Contact forces on a line: energy bounds for AAB, AAC and AABC with masses 3 : 1 : 6

Particles on a continuous line, at zero total momentum, have H = Σpᵢ²/2mᵢ − Σgᵢⱼ δ(xᵢ − xⱼ), with ħ = 1, masses m_A = 3, m_B = 1 and m_C = 6, and couplings g_AA = 3, g_AB = 1, g_AC = 1 and g_BC = −1. Like particles are bosons. Bound the bottom E of the spectrum of AAB, AAC and AABC, and test its stability.

Bounds given as decimals are rounded outwards (lower ones down, upper ones up), and decimal values of ε down. Percentages come from the printed numbers.

Pairs. If the kinetic energy is shared out as Σaᵢⱼpᵢⱼ², with pᵢⱼ conjugate to xᵢ − xⱼ, each attractive pair contributes at least −g²/4a. With μ the reduced mass, the naive a = 1/[2μ(N − 1)], for N particles, drops the pairs' overall motion, and Hall and Post's a = (mᵢ + mⱼ)/(2μΣm) does not. Their optimized version also mixes spectators' momenta into each pᵢⱼ (particles are numbered alphabetically). Percentages are gaps to the best upper bound, relative to its size.
For AAB, the attractive pairs AA and AB get a = (1/6, 1/3) and E ≥ −27/2 + 2 × (−3/4) = −15 (83%), or a = (2/7, 8/21) and E ≥ −63/8 + 2 × (−21/32) = −147/16 (12%). With p₁₂ = (p₁ − p₂)/2 and p₁₃ = (p₁ − p₃)/2 + (7/16)p₂, the shares can be a = (0.3309, 0.3107), rounded down, and E ≥ −8.409 (2.5%).
For AAC, the attractive pairs AA and AC get a = (1/6, 1/8) and E ≥ −27/2 + 2 × (−2) = −35/2 (65%), or a = (1/6, 3/16) and E ≥ −27/2 + 2 × (−4/3) = −97/6 (53%). With p₁₂ = (p₁ − p₂)/2 and p₁₃ = (p₁ − p₃)/2 + (1/6)p₂, the shares can be a = (0.3066, 0.1200), rounded down, and E ≥ −11.51 (8.7%).
For AABC, the attractive pairs AA, AB and AC get a = (1/9, 2/9, 1/12) and E ≥ −81/4 + 2 × (−9/8) + 2 × (−3) = −57/2 (155%), or a = (2/13, 8/39, 9/52) and E ≥ −117/8 + 2 × (−39/32) + 2 × (−13/9) ≥ −19.96 (79%). With p₁₂ = (p₁ − p₂)/2, p₁₃ = (p₁ − p₃)/2 + (125/282)p₂ + (20/47)p₄ and p₁₄ = (p₁ − p₄)/2 + (7/46)p₂ + (1/23)p₃, the shares can be a = (0.30208, 0.29866, 0.12118), rounded down, and E ≥ −13.25 (19%).

Orderings. Cut space into the orderings of the particles, and split each contact's g into shares y and y′ for the two orderings that meet there. In one ordering, give the particles numbers u that step up by y from left to right. Completing the squares |∂ᵢΨ + 2mᵢuᵢΨ|², with Σmu shifted to 0, absorbs those shares and leaves the energy ε = −2[Σmu² − (Σmu)²/Σm], so E ≥ min ε. One choice is y = g/2. Another is Barta's, 2mᵢuᵢ = −∂ᵢ ln ψ for ψ = exp(−Σκᵢⱼ|xᵢ − xⱼ|) with κ = μg, and then ε is ψ's local energy. Mirror images are counted together.
For AAB, κ = 9/2 (AA) and 3/4 (AB).
ordering | ε for y = g/2 | 2mu from ψ | its ε
AAB | −66/7 | −21/4, 15/4, 3/2 | −129/16
ABA | −3 | −21/4, 0, 21/4 | −147/16
Halving is limited by AAB, where u = (0, 3/2, 2) and E ≥ −2[43/4 − (13/2)²/7] = −66/7 (15%). Barta's choice is limited by ABA, and gives E ≥ −147/16 (12%).
For AAC, κ = 9/2 (AA) and 2 (AC).
ordering | ε for y = g/2 | 2mu from ψ | its ε
AAC | −129/8 | −13/2, 5/2, 4 | −113/12
ACA | −3 | −13/2, 0, 13/2 | −169/12
Halving is limited by AAC, where u = (0, 3/2, 2) and E ≥ −2[123/4 − (33/2)²/12] = −129/8 (52%). Barta's choice is limited by ACA, and gives E ≥ −169/12 (33%).
For AABC, κ = 9/2 (AA), 3/4 (AB), 2 (AC) and −6/7 (BC).
ordering | ε for y = g/2 | 2mu from ψ | its ε
AABC | −150/13 | −29/4, 7/4, 33/14, 22/7 | −12.88
AACB | −210/13 | −29/4, 7/4, 34/7, 9/14 | −11.45
ABAC | −123/13 | −29/4, 6/7, 13/4, 22/7 | −11.72
ABCA | −18/13 | −29/4, 6/7, −6/7, 29/4 | −17.95
ACAB | −63/13 | −29/4, 6/7, 23/4, 9/14 | −14.54
BAAC | −294/13 | −9/14, −23/4, 13/4, 22/7 | −8.31
Halving is limited by BAAC, where u = (0, 1/2, 2, 5/2) and E ≥ −2[201/4 − (45/2)²/13] = −294/13 (102%). Barta's choice is limited by ABCA, and gives E ≥ −17.95 (61%).

Best shares. Maximizing min ε, with y + y′ ≥ g at each contact, is a convex problem, whose solution is rounded here. The last column compares its multipliers with the orderings' probabilities in the best one-term trial state, each rounded so that they add up to 1. For AAB:
ordering | y | ε | probability
AAB | 1.5, 0.173 | −8.211 | 0.863 / 0.867
ABA | 0.827, 0.827 | −8.208 | 0.137 / 0.133
So E ≥ −8.211, and with six decimals in y, E ≥ −8.2100 (0.038%, 0.05 s).
For AAC:
ordering | y | ε | probability
AAC | 1.5, 0.06 | −10.69 | 0.700 / 0.743
ACA | 0.94, 0.94 | −10.61 | 0.300 / 0.257
So E ≥ −10.69, and with six decimals in y, E ≥ −10.662 (0.65%, <0.01 s).
For AABC:
ordering | y | ε | probability
AABC | 1.5, 0.744, −0.942 | −11.32 | 0.088 / 0.063
AACB | 1.5, 0.099, −0.058 | −11.33 | 0.285 / 0.269
ABAC | 1.349, 0.256, −0.033 | −11.33 | 0.056 / 0.052
ABCA | 1.372, −0.5, 1.033 | −11.32 | 0.044 / 0.032
ACAB | 0.992, 0.901, −0.372 | −11.33 | 0.245 / 0.222
BAAC | −0.349, 1.5, 0.008 | −11.33 | 0.282 / 0.362
So E ≥ −11.33 (1.4%, 0.03 s).

Upper bounds. The state exp(−Σ c × gap between neighbours) is continuous if each rate c depends only on the two groups that the gap separates, and an ordering then has weight Π1/c, as does its mirror image.
For AAB, ψ has c = 21/4 (A|AB) and 3/2 (B|AA), and the weighted mean of its ε gives E ≤ −525/64. Rates (5.2, 1.6) give −8.2044, and a sum of six such terms gives −8.2069 (0.2 s).
For AAC, ψ has c = 13/2 (A|AC) and 4 (C|AA), and the weighted mean of its ε gives E ≤ −715/68. Rates (6.5, 4.5) give −10.570, and a sum of six such terms gives −10.593 (0.1 s).
For AABC, ψ has c = 29/4 (A|ABC), 9/14 (B|AAC), 22/7 (C|AAB), 11/2 (AA|BC) and 179/28 (AB|AC), and the weighted mean of its unrounded ε gives E ≤ −10.80. Rates (7, 1, 4.3, 5.7, 6.9) give −11.08, and a sum of six such terms gives −11.17 (2.2 s).

Result. The same method bounds the fragments, whose energies are the break-up thresholds. For AAB, −8.2100 ≤ E ≤ −8.2069. The thresholds obey E(AA) ≥ −27/4 and E(AB) ≥ −3/8, so AAB is stable by at least 1.4. For AAC, −10.662 ≤ E ≤ −10.593. The thresholds obey E(AA) ≥ −27/4 and E(AC) ≥ −1, so AAC is stable by at least 3.8. For AABC, −11.33 ≤ E ≤ −11.17. The thresholds obey E(AAC) ≥ −10.67, E(AAB) ≥ −8.21, E(BC) + E(AA) ≥ −6.75 and E(AC) + E(AB) ≥ −1.38, and the rest are no lower than the last, so AABC is stable by at least 0.50.